Seven neutrons in the 0j15/2 shell with an attraction in J = 4 pairs alone: bounds on the lowest I = 3/2 level

Seven neutrons occupy one j = 15/2 orbit, a finite basis of 16 states. In MeV,
H = −n₄,
where n_J counts the pairs of angular momentum J = 0, 2, …, 14. The lowest level thus has as many J = 4 pairs as its quantum numbers permit. Bound E, the lowest of the ten levels with total spin I = 3/2.

Bounds are rounded outwards (lower ones down, upper ones up), and the certificate's collected terms down. Gaps and percentages come from the printed numbers.

⟨H⟩ depends only on the mean n_J ≥ 0, so minimizing it under any conditions that every state obeys bounds E from below. There are 7·6/2 = 21 pairs, so E ≥ 21·(−1) = −21. Written as a sum over pairs, I² fixes X = 6 n₂ + 20 n₄ + 42 n₆ + 72 n₈ + 110 n₁₀ + 156 n₁₂ + 210 n₁₄ at I(I + 1) + 7·5·j(j + 1) = 15/4 + 8925/4 = 2235. These sum rules give −11.45, at n₄ = 435/38 and n₁₄ = 363/38.

The square of the rank-k multipole operator (k = 2, …, 15) can't be negative. Recoupled into pairs, it is G_k = 7 + 2 Σ R_k(J) n_J ≥ 0, with R_k(J) = −16{15/2 15/2 J; 15/2 15/2 k} (a 6j symbol). With v particles unpaired (the seniority), the quasi-spin Casimir gives n₀ = (7 − v)(11 − v)/32. The levels divide into 1 with v = 3, 3 with v = 5 and 6 with v = 7, so n₀ ≤ 1.

Of these 15 inequalities the minimum violates five. Each step imposes the violated one that raises the bound most. Only the closest runners-up are named, and bounds come from the unrounded minima.
1. G₆ = 7 + (125970 n₀ + 21242 n₂ − 55590 n₄ + 4802 n₆ + 39882 n₈ − 36270 n₁₀ + 16354 n₁₂ − 38870 n₁₄)/62985 is −9.00 there. Imposing G₆ ≥ 0 gives E ≥ −8.77, at n₄ ≈ 8.76, n₁₂ ≈ 9.45 and n₁₄ ≈ 2.79. In its place, G₃ (which was −3.4) would give −9.65, G₁₄ (which was −3.8) would give −10.09 and G₄ (which was −4.4) would give −10.26.
2. G₃ = 7 − (881790 n₀ + 642694 n₂ + 194470 n₄ − 236642 n₆ − 400722 n₈ − 164970 n₁₀ + 294294 n₁₂ + 248430 n₁₄)/440895 is −4.74 there. Imposing G₃ ≥ 0 gives E ≥ −7.89, at n₄ ≈ 7.88, n₈ ≈ 2.98, n₁₂ ≈ 4.94 and n₁₄ ≈ 5.20. In its place, G₁₁ (which was −0.72) would give −8.46, G₉ (which was −0.86) would give −8.54 and G₈ (which was −3.2) would give −8.58.
3. G₈ = 7 + (965770 n₀ − 215878 n₂ − 150190 n₄ + 305762 n₆ − 313158 n₈ + 293930 n₁₀ − 359086 n₁₂ − 72670 n₁₄)/482885 is −1.84 there. Imposing G₈ ≥ 0 gives E ≥ −7.70, at n₀ ≈ 0.4250, n₄ ≈ 7.691, n₈ ≈ 3.282, n₁₂ ≈ 3.177 and n₁₄ ≈ 6.425. In its place, G₁₄ (which was −0.85) would give −7.72.
4. G₁₁ ≈ 7 − 2 n₀ + 1.0073 n₂ − 0.7545 n₄ + 0.5643 n₆ − 0.1978 n₈ − 0.6286 n₁₀ − 0.1167 n₁₂ − 0.0035 n₁₄ is −0.695 there. Imposing G₁₁ ≥ 0 gives E ≥ −7.55, at n₀ ≈ 0.288, n₄ ≈ 7.55, n₆ ≈ 0.517, n₈ ≈ 2.82, n₁₂ ≈ 3.79 and n₁₄ ≈ 6.04.
5. G₁₄ ≈ 7 + 2 n₀ + 0.2745 n₂ − 0.9391 n₄ − 0.6171 n₆ − 0.1505 n₈ − 0.0155 n₁₀ − 0.0006 n₁₂ − 6×10⁻⁶ n₁₄ is −0.26 there. Imposing G₁₄ ≥ 0 gives E ≥ −7.50, at n₀ ≈ 0.320, n₂ ≈ 0.150, n₄ ≈ 7.49, n₆ ≈ 0.288, n₈ ≈ 3.08, n₁₂ ≈ 3.32 and n₁₄ ≈ 6.34.
Now all 15 hold. For a certificate, subtract the conditions with rounded multipliers, collect terms, and give all 21 pairs the lowest coefficient:
H ≥ H − 0.2756 G₆ − 0.1025 G₃ − 0.093 G₈ − 0.3222 G₁₁ − 0.2053 G₁₄ − 0.002577 (X − 2235)
≥ −1.2307 − 0.2984 n₀ − 0.2984 n₂ − 0.2983 n₄ − 0.2983 n₆ − 0.2983 n₈ − 0.0141 n₁₀ − 0.2983 n₁₂ − 0.2983 n₁₄
≥ −1.2307 − 21·0.2984 ≥ −7.50.
Leaving out one group at a time, the linear program falls to −9.35 without the even-rank G_k and to −8.58 without the odd-rank G_k, and can spare seniority.

Trial states in this sector bound E from above. The one of seniority 3, with n_J ≈ 1.00, 0.73, 1.13, 3.29, 3.23, 4.46, 2.94, 4.23, gives E ≤ −1.12. One of greatest G₂, with n_J ≈ 0.14, 1.85, 1.87, 4.13, 2.32, 2.22, 3.28, 5.19, gives E ≤ −1.86. The best I = 3/2 vector in 464 determinants (90 ms), with n_J ≈ 0.11, 0.83, 3.56, 1.86, 3.13, 3.17, 4.54, 3.80, gives E ≤ −3.56. The best vector's excess of 3.94 MeV over −7.50 comes from the certificate's terms (multiplier times value in the unrounded state), led by 0.2756·3.49 for G₆ (24%), 0.3222·2.82 for G₁₁ (23%), 0.2843·3.17 for n₁₀ (23%), 0.2053·2.44 for G₁₄ (13%) and 0.1025·3.85 for G₃ (10%).

For O of the form a†a†a† (T1) or a†a†a (T2), the three-body terms of O†O + OO† ≥ 0 cancel, which leaves 40 matrix conditions on the n_J, of size ≤ 8. Step 5 violates 30, above all T2 at rank 9/2. That one implies 59 n₀ − 40 n₂ − 25 n₄ + 107 n₆ + 13 n₈ + 92 n₁₀ − 50 n₁₂ − 12 n₁₄ ≥ 0, where step 5 has −346, and this cut alone gives −6.51. With all 40, a minimum (uncertified) has n_J ≈ 0.18, 0.97, 4.78, 1.36, 2.52, 2.54, 3.71, 4.94.
conditions | E ≥ | gap | time
sum rules | −11.45 | 398% | <1 ms
linear program | −7.50 | 199% | 2 ms
+ T1 | −6.24 | 135% | 30 ms
+ T2 | −4.79 | 62% | 80 ms
Gaps to the upper bound are shares of the 1.98 MeV of binding below −1.58, the mean energy of all states. So −4.79 ≤ E ≤ −3.56 MeV, with the lower bound from the T2 row, whose own certificate isn't printed.

Nearby spins have these numbers of levels, two lower bounds and upper bound.
I | levels | linear program | + T1, T2 | E ≤
1/2 | 4 | −7.51 | −4.80 | −2.53
3/2 | 10 | −7.50 | −4.79 | −3.56
5/2 | 13 | −7.49 | −4.77 | −3.54
7/2 | 17 | −7.47 | −4.75 | −3.84
9/2 | 21 | −7.44 | −4.71 | −3.71
11/2 | 24 | −7.42 | −4.67 | −3.71
13/2 | 25 | −7.37 | −4.63 | −3.91
15/2 | 29 | −7.31 | −4.57 | −3.81
The ground state lies at or below −3.91. Run on all 31 possible spins, listed or not, the linear program leaves I ≤ 51/2 for it, the least bound among the rest being −3.81 at I = 53/2. Adding T1 and T2 leaves I ≤ 29/2, the least bound among the rest being −3.89 at I = 31/2.